Choosing moments to bound the energy of an acyclic C₁₁H₁₃ anion in the Pariser–Parr–Pople model

The neutral parent is C₁₁H₁₃, with the SMILES [CH2]C(=C)C(=C)C=C(C=C)C=C. Its 11 carbons, numbered in that order, have one π orbital each, and the 10 bonds are 1–2–3, 4–5, 6–7–8–9, 10–11, 2–4, 4–6 and 7–10. The Hamiltonian is H = −t Σ hᵢⱼ + U Σ nᵢ↑nᵢ↓ + Σ Vᵢⱼ(nᵢ − 1)(nⱼ − 1), where hᵢⱼ = Σσ (c†ᵢσ cⱼσ + h.c.) hops along a bond. Here t = 2.4 eV and U = 11.13 eV. The geometry is idealized as flat, with bonds of 1.4 Å and 120° angles; 1–2–4–5, 2–4–6–7, 4–6–7–8, 10–7–8–9 and 6–7–10–11 are trans. The last sum has each pair of atoms once. At r Å apart, Vᵢⱼ is the Mataga–Nishimoto form U/(1 + Ur/14.4) rounded to 0.01 eV, which at the shortest distances gives 5.35 eV at 1.40 Å, 3.87 eV at 2.425 Å and 3.52 eV at 2.80 Å.

E₀ is the lowest energy of this finite lattice model with 12 π electrons. Which of 11 families of constraints raise a lower bound on it most?

Bounds are rounded outwards (lower ones down, upper ones up), and in the table of candidates, shares between 1.5% and 2% are rounded down. Unless stated otherwise, gaps and percentages come from the printed numbers.

The Hückel levels are ±5.178, ±4.300, ±2.400 (twice), ±0.878 and 0 eV, so 12 free electrons close a shell below a gap of 0.878 eV, at a total of −30.31 eV. With the interaction, the best determinant found, which breaks spin symmetry with |n↑ − n↓| up to 0.76, gives E₀ ≤ −6.9759 eV, and a Lanczos vector of spin 0 over 213,444 determinants gives E₀ ≤ −8.9908 eV. Their difference, 2.0149 eV, serves as the correlation energy.

A ground state makes the matrix ⟨A†B⟩ positive semidefinite for A, B in any list of operators, and has ⟨A†(Σnᵢ − 12)⟩ = 0, so the least ⟨H⟩ under these conditions is a lower bound. The first list has 1, cᵢσ, nᵢ, nᵢ↑nᵢ↓, cᵢ↑cᵢ↓, the spins Sᵢ and their adjoints. Averaging over spin rotations leaves 407 unknown moments, and the bound is −19.6624 eV. No state has the optimal moments found. They make atom 4 empty, single and double with probabilities p₀ = 0.000, p₁ = 0.971 and p₂ = 0.029, for which Cauchy–Schwarz limits √(⟨h₂₄⟩² + ⟨h₄₅⟩² + ⟨h₄₆⟩²) to √(8p₁)(√p₀ + √p₂) = 0.47, yet they have √(0.693² + 1.533² + 1.017²) = 1.97.

At atom 2 the equations of motion are
  [c₂↑, H] = −2.4c₁↑ − 2.4c₃↑ − 2.4c₄↑ + 11.13n₂↓c₂↑ + φc₂↑,
  [n₂↓c₂↑, H] = 11.13n₂↓c₂↑ + φn₂↓c₂↑ − 2.4(n₂↓c₁↑ − S⁻₂c₁↓ + c†₁↓c₂↑c₂↓) − 2.4(n₂↓c₃↑ − S⁻₂c₃↓ + c†₃↓c₂↑c₂↓) − 2.4(n₂↓c₄↑ − S⁻₂c₄↓ + c†₄↓c₂↑c₂↓),
where φ = 5.35(n₁ − 1) + 5.35(n₃ − 1) + 5.35(n₄ − 1) + 3.87(n₅ − 1) + … is the potential of the other atoms.
They suggest some of these 11 candidates, each taken together with adjoints, spin-rotated images and i ↔ j:
- Hubbard operators: nᵢ↓cᵢ↑ on the 11 atoms
- bond hops: c†ᵢσ cⱼσ′ on the 10 bonds
- spin-dressed electrons: Sᶻᵢcⱼ↑ + S⁻ᵢcⱼ↓ on the 10 bonds
- charge-dressed electrons: nᵢcⱼ↑ on the 10 bonds
- pair-dressed holes: c†ⱼ↓cᵢ↑cᵢ↓ on the 10 bonds
- exchange operators: Sᵢ·Sⱼ on the 10 bonds
- assisted hops: Σσ (nᵢ,−σ − ½)c†ᵢσ cⱼσ on the 10 bonds
- distant spin dressings: Sᶻᵢcₖ↑ + S⁻ᵢcₖ↓ on the 12 pairs i, k two bonds apart
- distant pairs: cᵢσ cₖσ′ on the 12 pairs i, k two bonds apart
- two-site density matrices: ρ ⪰ 0 on the 10 bonds
- three-site density matrices: ρ ⪰ 0 on the 12 connected triples

Each round tries every candidate left. The table gives the share of the remaining gap that it closes, and the best is kept. A row ends when its family is kept. We stop after five rounds. Figures for sets whose bounds aren't printed use unrounded values.

candidate | round 1 | round 2 | round 3 | round 4 | round 5
Hubbard operators | 63% | 13% | 22% | 18%
bond hops | 75%
spin-dressed electrons | 0% | 20% | 39%
charge-dressed electrons | 40% | 3% | 1.9% | 7% | 13%
pair-dressed holes | 44% | 3% | 1.7% | 12% | 11%
exchange operators | 0% | 1% | 3% | 1.7% | 1%
assisted hops | 40% | 15% | 14% | 15% | 13%
distant spin dressings | 0% | 1.6% | 0.3% | 7% | 13%
distant pairs | 0% | 0.2% | <0.1% | 0% | 0%
two-site density matrices | 37% | 5% | 0% | 0% | 0%
three-site density matrices | 65% | 32%

round | added | moments | largest block | seconds for the kept set | E₀ ≥ | gap/correlation energy
1 | bond hops | 865 | 42 | 1 | −11.6820 | 134%
2 | three-site density matrices | 1619 | 42 | 3.8 | −10.8342 | 91%
3 | spin-dressed electrons | 1883 | 42 | 5.2 | −10.1152 | 56%
4 | Hubbard operators | 2114 | 42 | 8.2 | −9.9119 | 46%
5 | distant spin dressings | 3062 | 66 | 19 | −9.7891 | 40%

The spin-dressed electrons work together with the bond hops: they raise the bound by under 0.001 eV in round 1, but by 0.543 eV in round 2. Once the bond hops are in, the gain from three-site density matrices falls from 6.966 eV to 0.8478 eV. Leaving one family out of the final set multiplies its gap by 1.90 (bond hops), 1.71 (three-site density matrices), 1.54 (spin-dressed electrons), 1.31 (Hubbard operators) and 1.15 (distant spin dressings).

Here are some uncertified moments of the optima found, beside the trial state's. Some spin correlations are left out.

moment | round 1 | round 2 | round 5 | trial state
⟨n₁⟩ | 1.130 | 1.134 | 1.113 | 1.038
⟨n₂⟩ | 1.054 | 1.031 | 1.034 | 0.990
⟨n₃⟩ | 1.137 | 1.136 | 1.117 | 1.040
⟨n₄⟩ | 1.049 | 1.060 | 1.077 | 1.094
⟨n₅⟩ | 1.111 | 1.136 | 1.137 | 1.118
⟨n₆⟩ | 1.073 | 1.080 | 1.093 | 1.146
⟨n₇⟩ | 1.087 | 1.109 | 1.123 | 1.177
⟨n₁↑n₁↓⟩ | 0.176 | 0.186 | 0.170 | 0.111
⟨n₂↑n₂↓⟩ | 0.185 | 0.201 | 0.201 | 0.167
⟨n₃↑n₃↓⟩ | 0.181 | 0.188 | 0.172 | 0.111
⟨n₄↑n₄↓⟩ | 0.176 | 0.207 | 0.223 | 0.239
⟨n₅↑n₅↓⟩ | 0.169 | 0.194 | 0.189 | 0.175
⟨n₆↑n₆↓⟩ | 0.169 | 0.173 | 0.200 | 0.258
⟨n₇↑n₇↓⟩ | 0.194 | 0.227 | 0.251 | 0.299
⟨h₁₂⟩ | 1.230 | 1.187 | 1.135 | 1.157
⟨h₂₃⟩ | 1.234 | 1.194 | 1.142 | 1.151
⟨h₂₄⟩ | 0.830 | 0.928 | 0.823 | 0.697
⟨h₄₅⟩ | 1.319 | 1.294 | 1.220 | 1.181
⟨h₄₆⟩ | 1.028 | 1.030 | 0.995 | 1.088
⟨h₆₇⟩ | 1.185 | 1.178 | 1.117 | 1.065
⟨h₇₈⟩ | 0.949 | 0.963 | 0.927 | 0.903
⟨S₁·S₂⟩ | – | −0.270 | −0.245 | −0.287
⟨S₂·S₃⟩ | – | −0.272 | −0.247 | −0.285
⟨S₂·S₄⟩ | – | −0.144 | −0.095 | −0.082
⟨S₄·S₅⟩ | – | −0.318 | −0.275 | −0.259
⟨S₄·S₆⟩ | – | −0.220 | −0.179 | −0.178
⟨S₆·S₇⟩ | – | −0.301 | −0.208 | −0.145

With the multipliers checked in interval arithmetic, the families kept give −9.7891 ≤ E₀ ≤ −8.9908 eV. For the plain Hubbard model on the same graph, in units of t, here is the bracket with the first list and Hubbard operators, and the share of it that one more family closes.

model | Hubbard, U = 1t | Hubbard, U = 2t | Hubbard, U = 4t
E₀ ≤ | −9.496 | −6.845 | −2.804
E₀ ≥ | −9.779 | −7.569 | −3.995
bond hops | 11% | 8% | 9%
spin-dressed electrons | 61% | 48% | 50%
charge-dressed electrons | 24% | 17% | 18%
pair-dressed holes | 14% | 8% | 7%
exchange operators | 0% | 0% | 0%
assisted hops | 0.5% | 1% | 7%
distant spin dressings | 53% | 39% | 35%
distant pairs | 0% | 0% | 0%
two-site density matrices | 10% | 5% | 12%
three-site density matrices | 46% | 43% | 49%